Cutting the dication of anthanthrene into fragments: lower bounds in the Hubbard model

The neutral parent is C₂₂H₁₂, with the SMILES c1cc2ccc3cc4cccc5ccc6cc(c1)c2c3c6c54. Its 22 carbons, numbered in that order, have one π orbital each, and the 27 bonds are 1–2–…–18, 19–20–21–22, 1–18, 3–19, 6–20, 8–22, 12–22, 15–21 and 17–19. The Hamiltonian is H = −t Σ hᵢⱼ + U Σ nᵢ↑nᵢ↓, where hᵢⱼ = Σσ (c†ᵢσ cⱼσ + h.c.) hops along a bond. Here t = 1 and U = 4, so energies are in units of t.

We bound E₀, the lowest energy of this finite lattice model with 20 π electrons, using interacting pieces of at most six atoms.

Bounds are rounded outwards (lower ones down, upper ones up), unless marked “about”. Gaps and percentages come from the printed numbers.

From above, the best determinant found, which breaks spin symmetry with |n↑ − n↓| up to 0.77, gives −13.959 and a matrix-product state of bond dimension 300 gives E₀ ≤ −17.346, with a hopping energy of −25.9. For a lower bound, put xᵢ = nᵢ − 1 and qᵢ = xᵢ²/2. Since Σxᵢ = −2, the on-site terms equal 4Σqᵢ − 4, and any multiple μ(Σxᵢ + 2) can be subtracted. If H is cut into pieces, E₀ is at least the sum of their lowest eigenvalues, each taken over all electron numbers N and spins S (Anderson's bound).

Start with the hexagons. Each term is shared equally among those of the six pieces that contain it. Here μ = −1.2, which leaves a constant of −1.6. Like pieces share a row.

piece | how many | N, S | energy ≥
−(h₁₂ + h₁,₁₈ + h₂₃ + h₁₇,₁₈) − 0.5(h₃,₁₉ + h₁₇,₁₉) + 4(q₁ + q₂ + q₁₈) + 2(q₃ + q₁₇) + (4/3)q₁₉ + 1.2(x₁ + x₂ + x₁₈) + 0.6(x₃ + x₁₇) + 0.4x₁₉ | 2 | 6, 0 | −3.473
−(h₃₄ + h₄₅ + h₅₆) − 0.5(h₃,₁₉ + h₆,₂₀ + h₁₉,₂₀) + 2(q₃ + q₆) + 4(q₄ + q₅) + (4/3)(q₁₉ + q₂₀) + 0.6(x₃ + x₆) + 1.2(x₄ + x₅) + 0.4(x₁₉ + x₂₀) | 2 | 6, 0 | −3.293
−(h₆₇ + h₇₈) − 0.5(h₆,₂₀ + h₈,₂₂ + h₂₀,₂₁ + h₂₁,₂₂) + 2(q₆ + q₈) + 4q₇ + (4/3)(q₂₀ + q₂₁ + q₂₂) + 0.6(x₆ + x₈) + 1.2x₇ + 0.4(x₂₀ + x₂₁ + x₂₂) | 2 | 6, 0 | −3.022

So E₀ ≥ −1.6 − 2×3.473 − 2×3.293 − 2×3.022 = −21.176. The pieces' ground states disagree: ⟨h₃,₁₉⟩ is 0.88 in {3, 4, 5, 6, 19, 20} but 1.08 in {1, 2, 3, 17, 18, 19} (the symmetry-averaged trial state has 0.96). Moving a little of a term to the piece where it contributes the higher energy raises the sum.

The next table tunes the shares, then adds a free-electron piece that spans the whole graph (its minimum is −Σ|one-electron levels|), and then lets overlapping pieces trade terms Sᵢ·Sⱼ, xᵢxⱼ and longer hops that cancel in the sum. Each entry has its own tuned μ.

pieces | how many | atoms in each | equal | tuned | free piece | trades | gap/hopping energy | seconds
bonds | 27 | 2 | −35.66 | −35.38 | −26.90 | −26.90 | 37% | 2.0
stars (an atom and its neighbours) | 22 | 3–4 | −23.09 | −21.30 | −21.30 | −21.04 | 14% | 4.3
connected triples | 42 | 3 | −25.92 | −24.90 | −23.63 | −22.81 | 21% | 7.6
hexagons | 6 | 6 | −21.06 | −20.92 | −20.82 | −20.51 | 12% | 11
connected sets of four | 76 | 4 | −25.28 | −20.90 | −20.90 | −20.49 | 12% | 56
bonds with all their neighbours | 27 | 4–6 | −22.68 | −20.26 | −20.26 | −19.64 | 8.9% | 66

For the bonds with all their neighbours, the three steps remove 45%, 0% and 12% of the equal shares' gap. Without the free piece, the tuned bonds do worse than simply dropping U, which gives about −30.67.

Here is a whole certificate on the hexagons, with the shares from the column “tuned” rounded. Here μ = −1.4, which leaves a constant of −1.2. Copies are images under the twofold symmetry of H. A piece's slack is its mean in the symmetry-averaged trial state less its bound.

piece | copies | N, S | energy ≥ | slack
−(h₁₂ + h₁,₁₈ + h₂₃ + h₁₇,₁₈) − 0.5(h₃,₁₉ + h₁₇,₁₉) + 4(q₁ + q₂ + q₁₈) + 2.1(q₃ + q₁₇) + 1.2q₁₉ + 1.4(x₁ + x₂ + x₁₈) + 0.6x₃ + 0.7x₁₇ + 0.3x₁₉ | 2 | 5, 1/2 | −3.518 | 0.497
−(h₃₄ + h₄₅ + h₅₆) − 0.5(h₃,₁₉ + h₆,₂₀ + h₁₉,₂₀) + 1.9q₃ + 4(q₄ + q₅) + 2q₆ + 1.4q₁₉ + 1.3q₂₀ + 0.8x₃ + 1.4(x₄ + x₅) + 0.9x₆ + 0.6x₁₉ + 0.5x₂₀ | 2 | 5, 1/2 | −3.336 | 0.596
−(h₆₇ + h₇₈) − 0.5(h₆,₂₀ + h₈,₂₂ + h₂₀,₂₁ + h₂₁,₂₂) + 2q₆ + 4q₇ + 1.9q₈ + 1.3q₂₀ + 1.4(q₂₁ + q₂₂) + 0.5(x₆ + x₂₁ + x₂₂) + 1.4x₇ + 0.7x₈ + 0.4x₂₀ | 2 | 6, 0 | −3.040 | 0.727

So E₀ ≥ −1.2 − 2×3.518 − 2×3.336 − 2×3.040 = −20.988. The slacks of all copies add up to 3.640, which is this certificate's gap up to rounding, and 40% of that lies in the piece on {6, 7, 8, 20, 21, 22} and its image. The best entry in the table of all the cuts gives −19.64 ≤ E₀ ≤ −17.346.